Effective mass along ∇z from the ground state's density, in a body-centred orthorhombic lattice with space group Ibam

In the infinite continuum, H = −∇² + (∇²√ρ)/√ρ has ground state √ρ, where

ρ = 1 + 0.8 C₁ − 0.7 C₂
C₁ = cos x cos y
C₂ = sin x sin 2y cos z

The coordinates are the phases of the reciprocal basis vectors, in which ∇² = ∂x² + 1.5∂y² + 0.5∂z². For small k along ∇z the lowest band is φ|k|². Bound φ = m/m*, which is also a mean-field condensate's superfluid fraction at this density.

Bounds are rounded outwards (lower ones down, upper ones up). Percentages come from the printed numbers.

For periodic u, the state √ρ exp(iκ(z + u)) has energy κ²J, where J = ⟨ρ|∇(z + u)|²⟩ is a mean over the cell. The best u is exact to order κ², so φ = min J/0.5. Subdividing the cell proves 0.07 ≤ ρ ≤ 1.93, so φ ≥ 0.07. By Cauchy–Schwarz, any conserved current also gives a lower bound. A uniform one gives φ ≥ 1/⟨1/ρ⟩ ≥ 0.67, and straight streamlines (Leggett) the mean of each line's harmonic mean, φ ≥ 0.92. At fixed z, ρ averages to 1, so no u(z) improves on φ ≤ 1.

Any u has a residual r = ∇·ρ∇(z + u), and correcting it would lower J by exactly ⟨r (−∇·ρ∇)⁻¹ r⟩. Replacing ρ there by its extremes puts the minimum between J − R/0.07 and J − R/1.93, where R = ⟨r (−∇²)⁻¹ r⟩. These seven waves are needed, with −∇²f = tf:

wave | t | mean square
f₁ = sin x sin 2y sin z | 7.5 | 1/8
f₂ = sin 2z | 2 | 1/2
f₃ = sin 2x sin y sin z | 6 | 1/8
f₄ = cos 2x sin 2z | 6 | 1/4
f₅ = sin 2x sin 3y sin z | 18 | 1/8
f₆ = cos 4y sin 2z | 26 | 1/4
f₇ = cos 2x cos 4y sin 2z | 30 | 1/8

∇z·∇C₁ = 0 and ∇z·∇C₂ = −0.5 f₁. So u = 0 has r = 0.35 f₁ and R = 0.35²×(1/8)/7.5 ≈ 0.002042, giving 0.9416 ≤ φ ≤ 0.9979. Next vary u in f₁.

−∇·(C₁∇f₁) = (11/8) f₃ + (23/8) f₅
−∇·(C₂∇f₁) = (1/8) f₂ − (3/8) f₄ − (13/8) f₆ + (15/8) f₇

With coefficient c₁, J = 0.5 − 0.0875 c₁ + 0.9375 c₁². Near its minimum, u = 0.047 f₁ has J ≈ 0.49796 and
r = −0.0025 f₁ + 0.0041125 f₂ − 0.0517 f₃ − 0.0123375 f₄ − 0.1081 f₅ − 0.0534625 f₆ + 0.0616875 f₇.
Then R ≈ 0.0001908 (its largest parts being 43% from f₅, 29% from f₃ and 14% from f₆), so 0.9904 ≤ φ ≤ 0.9958. The best u has the symmetry of ∇z·∇ρ, and all such waves up to a cutoff give:

symmetrized waves in u | J/0.5 ≤ | φ ≥ | φ ≤ | width/(1 − φ) | time
5 with t ≤ 7.5 | 0.9958 | 0.9919 | 0.9957 | 83% | 5 ms
12 with t ≤ 12 | 0.9958 | 0.9919 | 0.9957 | 83% | 0.8 ms
29 with t ≤ 22 | 0.9956 | 0.9938 | 0.9956 | 39% | 0.8 ms
66 with t ≤ 38 | 0.99544 | 0.99508 | 0.99543 | 7.6% | 10 ms
146 with t ≤ 64.5 | 0.995403 | 0.995335 | 0.995401 | 1.4% | 4 ms
325 with t ≤ 108 | 0.995397 | 0.995383 | 0.995396 | 0.28% | 16 ms
452 with t ≤ 135.5 | 0.9953951 | 0.9953893 | 0.9953949 | 0.12% | 33 ms

So 1.0046264 ≤ m*/m ≤ 1.0046321. The table's percentages take 1 − φ as 0.0046051. Second order in ρ − 1 gives 1 − 0.002042/0.5, which is provably too high, by about 11% of 1 − φ. Along ∇x, φ lies in [0.91252, 0.91274], so that direction is heavier. Along ∇y, φ lies in [0.82411, 0.82505], so that direction is heavier.

Changing the modulation gives:

ρ | second order | certified φ
1 + 0.4 C₁ − 0.35 C₂ | 0.99898 | [0.99895, 0.99896]
1 − 0.7 C₂ | 0.99592 | [0.99579, 0.99580]
1 + 0.8 C₁ | 1 | 1